What does it cost to align the spins of Fr³⁰⁺?

The francium ion Fr³⁰⁺ has 57 electrons and a fixed nucleus, with H = Σᵢ(−½∇ᵢ² − 87/rᵢ) + W (continuum, nonrelativistic, atomic units), where W sums 1/rᵢⱼ over 1596 pairs. Bound the lowest energy E(S) at total spin S = 1/2, 9/2, 17/2, 27/2, 35/2, 43/2, 47/2, 55/2 and 57/2, and compare it with the ground state's, E₀.

Bounds, including those on the percentage cost of full polarization, are rounded outwards (lower ones down, upper ones up). Gaps and percentages come from the printed numbers.

The Hartree–Fock determinant [Kr] 4d¹⁰ 4f¹¹ ⁴I° gives E₀ ≤ −22056. A multiplet of spin S or more has a component with 57/2 + S electrons up and 57/2 − S down, which fill levels separately. Without W, shell n holds n² of each at −3784.5/n²:

S | up, by shell | down, by shell | Σ 1/(2n²) | E(S) ≥
1/2 | 1 + 4 + 9 + 15 | 1 + 4 + 9 + 14 | 125/32 | −29567
9/2 | 1 + 4 + 9 + 16 + 3 | 1 + 4 + 9 + 10 | 1549/400 | −29311
17/2 | 1 + 4 + 9 + 16 + 7 | 1 + 4 + 9 + 6 | 1531/400 | −28971
27/2 | 1 + 4 + 9 + 16 + 12 | 1 + 4 + 9 + 1 | 3017/800 | −28545
35/2 | 1 + 4 + 9 + 16 + 16 | 1 + 4 + 6 | 274/75 | −27653
43/2 | 1 + 4 + 9 + 16 + 20 | 1 + 4 + 2 | 158/45 | −26576
47/2 | 1 + 4 + 9 + 16 + 22 | 1 + 4 | 86/25 | −26038
55/2 | 1 + 4 + 9 + 16 + 25 + 1 | 1 | 217/72 | −22813
57/2 | 1 + 4 + 9 + 16 + 25 + 2 | 0 | 91/36 | −19133

This already excludes S = 57/2 for the ground state. Smearing the 57 electrons to Gaussians of width s lowers their repulsion, and their difference from a screening charge (charges q shaped like exp(−r²/a²)) has a positive Coulomb energy. Dropping that square gives Onsager's inequality W ≥ Σᵢu(rᵢ) − D, with u(r) = maxₛ[Σq erf(r/√(a² + s²))/r − 1/(√(2π)s)] and D = ΣΣqq′/√(π(a² + a′²)). That leaves independent electrons, whose lowest levels we add up. In −½∇² − 87/r + u with no condition on the spin, (q, a) = (1.7, 0.017), (5.8, 0.047), (15.4, 0.12), (33.8, 0.31) gives D ≤ 6541.66 and, per electron, the lower bounds 1s² −3348.42, 2s² −606.98, 2p⁶ −588.93, 3s² −176.54, 3p⁶ −167.55, 3d¹⁰ −150.45, 4s² −67.12, 4p⁶ −62.95, 4d¹⁰ −55.11, 4f¹¹ −44.35, so E₀ ≥ −15858.15 − 6541.66 ≥ −22400.

Refitting the screening for each S, and taking a determinant of that spin, brackets each excitation energy:

S | determinant | E(S) ≤ | E(S) ≥ | E(S) − E₀
1/2 | [Kr] 4d¹⁰ 4f¹¹ | −22056 | −22400 | 0 to 344
9/2 | [Kr] 4d¹⁰ 4f⁸ 5s 5p² | −22025 | −22364 | 0 to 375
17/2 | [Kr] 4d⁷ 4f⁷ 5s 5p³ 5d³ | −21935 | −22266 | 0 to 465
27/2 | [Ar] 3d¹⁰ 4s² 4p³ 4d⁵ 4f⁷ 5s 5p³ 5d⁵ 5f³ | −21762 | −22078 | 0 to 638
35/2 | [Ar] 3d⁷ 4s 4p³ 4d⁵ 4f⁷ 5s 5p³ 5d⁵ 5f⁷ | −21316 | −21611 | 445 to 1084
43/2 | [Ne] 3s² 3p⁴ 3d⁵ 4s 4p³ 4d⁵ 4f⁷ 5s 5p³ 5d⁵ 5f⁷ 5g⁴ | −20697 | −20965 | 1091 to 1703
47/2 | [Ne] 3s 3p³ 3d⁵ 4s 4p³ 4d⁵ 4f⁷ 5s 5p³ 5d⁵ 5f⁷ 5g⁶ | −20353 | −20606 | 1450 to 2047
55/2 | 1s² 2s 2p³ 3s 3p³ 3d⁵ 4s 4p³ 4d⁵ 4f⁷ 5s 5p³ 5d⁵ 5f⁷ 5g⁹ 6s | −17859 | −18055 | 4001 to 4541
57/2 | 1s 2s 2p³ 3s 3p³ 3d⁵ 4s 4p³ 4d⁵ 4f⁷ 5s 5p³ 5d⁵ 5f⁷ 5g⁹ 6s 6p | −14433 | −14595 | 7461 to 7967

Here are the certificates for four of these rows. For S = 27/2, (q, a) = (2.3, 0.019), (9, 0.063), (22.8, 0.17), (22.5, 0.49) and D ≤ 5931.79 (the unrounded sum of self-energies near 111, 513, 1220, 412 and cross terms near 355, 346, 119, 1277, 463, 1116). For S = 35/2, (q, a) = (2.3, 0.019), (8.2, 0.059), (21.4, 0.17), (24.9, 0.51) and D ≤ 5587.65 (the unrounded sum of self-energies near 111, 455, 1075, 485 and cross terms near 343, 325, 127, 1100, 449, 1118). For S = 47/2, (q, a) = (2.2, 0.019), (8.5, 0.06), (15.6, 0.18), (30.4, 0.49) and D ≤ 4981.26 (the unrounded sum of self-energies near 102, 480, 539, 752 and cross terms near 335, 214, 154, 789, 591, 1025). For S = 57/2, (q, a) = (1.9, 0.028), (6.7, 0.082), (16.2, 0.21), (31.8, 0.5) and D ≤ 4130.74 (the unrounded sum of self-energies near 51.4, 218, 499, 807 and cross terms near 166, 164, 136, 543, 474, 1072). Lower bounds on the filled levels:

subshell | S = 27/2 | S = 35/2 | S = 47/2 | S = 57/2
1s | 1↑ 1↓ −3365.43 | 1↑ 1↓ −3376.54 | 1↑ 1↓ −3406.40 | 1↑ −3501.51
2s | 1↑ 1↓ −621.52 | 1↑ 1↓ −633.50 | 1↑ 1↓ −657.60 | 1↑ −705.29
2p | 3↑ 3↓ −603.93 | 3↑ 3↓ −615.99 | 3↑ 3↓ −641.19 | 3↑ −696.21
3s | 1↑ 1↓ −189.21 | 1↑ 1↓ −197.05 | 1↑ −211.80 | 1↑ −230.91
3p | 3↑ 3↓ −180.42 | 3↑ 3↓ −188.61 | 3↑ −204.20 | 3↑ −225.44
3d | 5↑ 5↓ −163.56 | 5↑ 2↓ −172.90 | 5↑ −190.47 | 5↑ −214.62
4s | 1↑ 1↓ −75.58 | 1↑ −79.04 | 1↑ −84.85 | 1↑ −91.93
4p | 3↑ −71.48 | 3↑ −75.04 | 3↑ −81.10 | 3↑ −88.78
4d | 5↑ −63.83 | 5↑ −67.67 | 5↑ −74.32 | 5↑ −82.62
4f | 7↑ −53.71 | 7↑ −57.96 | 7↑ −65.66 | 7↑ −73.85
5s | 1↑ −37.78 | 1↑ −38.95 | 1↑ −40.91 | 1↑ −43.51
5p | 3↑ −35.87 | 3↑ −37.04 | 3↑ −39.04 | 3↑ −41.81
5d | 5↑ −32.37 | 5↑ −33.57 | 5↑ −35.67 | 5↑ −38.51
5f | 3↑ −27.97 | 7↑ −29.18 | 7↑ −31.33 | 7↑ −33.86
5g | empty | empty | 6↑ −26.28 | 9↑ −28.05
6s | empty | empty | empty | 1↑ −25.06
6p | empty | empty | empty | 1↑ −24.16

So E(27/2) ≥ −16145.89 − 5931.79 ≥ −22078, E(35/2) ≥ −16022.49 − 5587.65 ≥ −21611, E(47/2) ≥ −15624.63 − 4981.26 ≥ −20606 and E(57/2) ≥ −10464.26 − 4130.74 ≥ −14595. As −21611 > −22056, every ground state of Fr³⁰⁺ has S ≤ 33/2. S = 27/2 is not excluded: its determinant is 294 above the best one, but its gap is 316. Between neighbouring rows the bounds prove E(27/2) < E(35/2), E(35/2) < E(43/2), E(43/2) < E(47/2), E(47/2) < E(55/2) and E(55/2) < E(57/2).

Each gap, split by evaluating the steps in the determinant, against its exchange energy X (uncertified):

S | gap | smearing loss | dropped square | the rest | X | gap/X
1/2 | 344 | 151 | 191 | 2 | 360 | 0.96
9/2 | 339 | 148 | 189 | 2 | 356 | 0.95
17/2 | 331 | 143 | 185 | 3 | 352 | 0.94
27/2 | 316 | 137 | 177 | 2 | 351 | 0.90
35/2 | 295 | 126 | 166 | 3 | 341 | 0.87
43/2 | 268 | 114 | 152 | 2 | 333 | 0.80
47/2 | 253 | 106 | 144 | 3 | 332 | 0.76
55/2 | 196 | 79 | 114 | 3 | 307 | 0.64
57/2 | 162 | 60 | 101 | 1 | 285 | 0.57

From S = 1/2 to 57/2 the antiparallel pairs, which no Fermi hole keeps apart, go from 812 to 0, and the smearing loss from 42% to 21% of X. Full polarization costs between 33.8% and 35.6% of the total binding energy.